Barta bounds for the 3dδ level of FH⁹⁺ at R = 0.8

An electron in ℝ³ has H = −½Δ − 9/r_A − 1/r_B in atomic units, with A and B fixed 0.8 apart. With ξ = (r_A+r_B)/0.8 and η = (r_B−r_A)/0.8, 3dδ is ρ²e^(2iφ)f(ξ)g(η), in cylindrical ρ and φ, where f has no node and g has no node. We enclose its energy E without any integral.

Bounds are rounded outwards (lower ones down, upper ones up). Gaps come from the printed bounds.

The atomic ψ = ρ²e^(2iφ)exp(−3r_A) has Hψ/ψ = −9/2 − 1/r_B, which has no floor. With both cusps, ρ²e^(2iφ)exp(−3r_A − (1/3)r_B) has Hψ/ψ = −41/9 − cos θ, where AB subtends θ at the electron, so −50/9 ≤ E ≤ −32/9.

For E = −(25/8)p², 2r_Ar_B(H−E) acts on fg as the sum of
X = −(ξ²−1)∂² − 6ξ∂ + p²(ξ²−1) − 8ξ and Y = −(1−η²)∂² + 6η∂ + p²(1−η²) − 6.4η.
X's lowest eigenvalue α and Y's lowest β grow with p and cancel at 3dδ, so α + β ≥ 0 at some p proves E ≥ −(25/8)p². By Barta's inequality they lie within the ranges of Xf/f and Yg/g for positive trial functions.

From below, take p = 1.31, t = (ξ−1)/(ξ+1) in [0,1), and f = (ξ+1)^(0.06) e^(−1.31ξ)h(t). Then Xf/f has the term (2.62×3.06 − 8)ξ ≥ 0.0172, and the rest is −0.3372 − 0.1236t − [t(1−t)²h″ + (3 − 7.12t − 1.12t²)h′]/h. Put h = exp(∫v dt) with v = 0.01. That makes the rest
−0.3672 − 0.0525t + 0.0114t² − 0.0001t³,
which runs from −0.3672 at t = 0 to −0.4084 at 1. Adding the ξ term's 0.0172, α ≥ −0.392.
Put g = exp(∫v dη) with v = 1.08 + 0.08η. Then Yg/g = 1.7161 − 6.4η − 1.7161η² − (1−η²)(1.2464 + 0.1728η + 0.0064η²) + 6η(1.08 + 0.08η)
= 0.4697 − 0.0928η + 0.0039η² + 0.1728η³ + 0.0064η⁴,
whose turning and end values are 0.4000 at η = −1, 0.4968 at −0.44, 0.4444 at 0.41 and 0.5600 at 1. So β ≥ 0.400, α + β ≥ 0.008, and E ≥ −(25/8)(1.31)² ≥ −5.363. Here and below, coefficients are shown rounded, but each step and value uses the exact ones.

From above, take p = 1.301, and f = (ξ+1)^(0.074) e^(−1.301ξ)h(t). Then Xf/f has the term (2.602×3.074 − 8)ξ ≤ −0.001452, and the rest is −0.4145 − 0.1535t − [t(1−t)²h″ + (3 − 7.056t − 1.148t²)h′]/h. Put h = exp(∫v dt) with v = 0.019. That makes the rest
−0.4715 − 0.0198t + 0.0225t² − 0.0004t³,
whose turning and end values are −0.4715 at t = 0, −0.4759 at 0.44 and −0.4691 at 1. Adding the ξ term's −0.001452, α ≤ −0.470.
Put g = exp(∫v dη) with v = 1.092 + 0.051η. Then Yg/g = 1.6926 − 6.4η − 1.6926η² − (1−η²)(1.2435 + 0.1114η + 0.0026η²) + 6η(1.092 + 0.051η)
= 0.4491 + 0.0406η − 0.1457η² + 0.1114η³ + 0.0026η⁴,
whose turning and end values are 0.1540 at η = −1, 0.4524 at 0.17, 0.4449 at 0.68 and 0.4580 at 1. So β ≤ 0.458, α + β ≤ −0.012, and E ≤ −(25/8)(1.301)² ≤ −5.289.

At p = 1.31, α's floor −0.392 becomes −0.45 without the coefficient 0.01. At p = 1.31, β's floor 0.400 becomes −5.92 without the coefficient 1.08 and −0.08 without the coefficient 0.08. Without (ξ+1)^(0.06), Xf/f would fall like −0.14ξ and give no bound.

Tuning p and the polynomials in the two exponents, of the listed degrees in t and η, gives these bounds on E. It starts from a fit to the finite-difference results below. The slack is how far the floors lie under α and β at the true p.
degrees | lower | upper | gap/(−E) | slack under α, β | time
0, 0 | −11.8 | −2.6 | 173% | 0.09, 7 | 2 ms
0, 1 | −5.56 | −5.24 | 6.0% | 0.09, 0.4 | 20 ms
1, 2 | −5.317 | −5.299 | 0.34% | 0.0003, 0.02 | 50 ms
1, 3 | −5.3077 | −5.3036 | 0.077% | 0.0003, 0.003 | 60 ms
2, 4 | −5.306213 | −5.306117 | 0.0018% | 7×10⁻⁶, 0.0001 | 60 ms
3, 6 | −5.30615691 | −5.30615653 | 7.2×10⁻⁶% | <10⁻⁶, <10⁻⁶ | 80 ms

Finite differences, uncertified, give E ≈ −5.30616 and α = −β ≈ −0.4479. At degree 2, the best Yg/g touches its floor at −1.00 (weight 0.09) and 0.41 (weight 0.91), the weights being the Lagrange multipliers of the search for the highest floor. As a distribution these have ⟨η⟩ = 0.28 and ⟨η²⟩ = 0.24, against the true 0.29 and 0.20.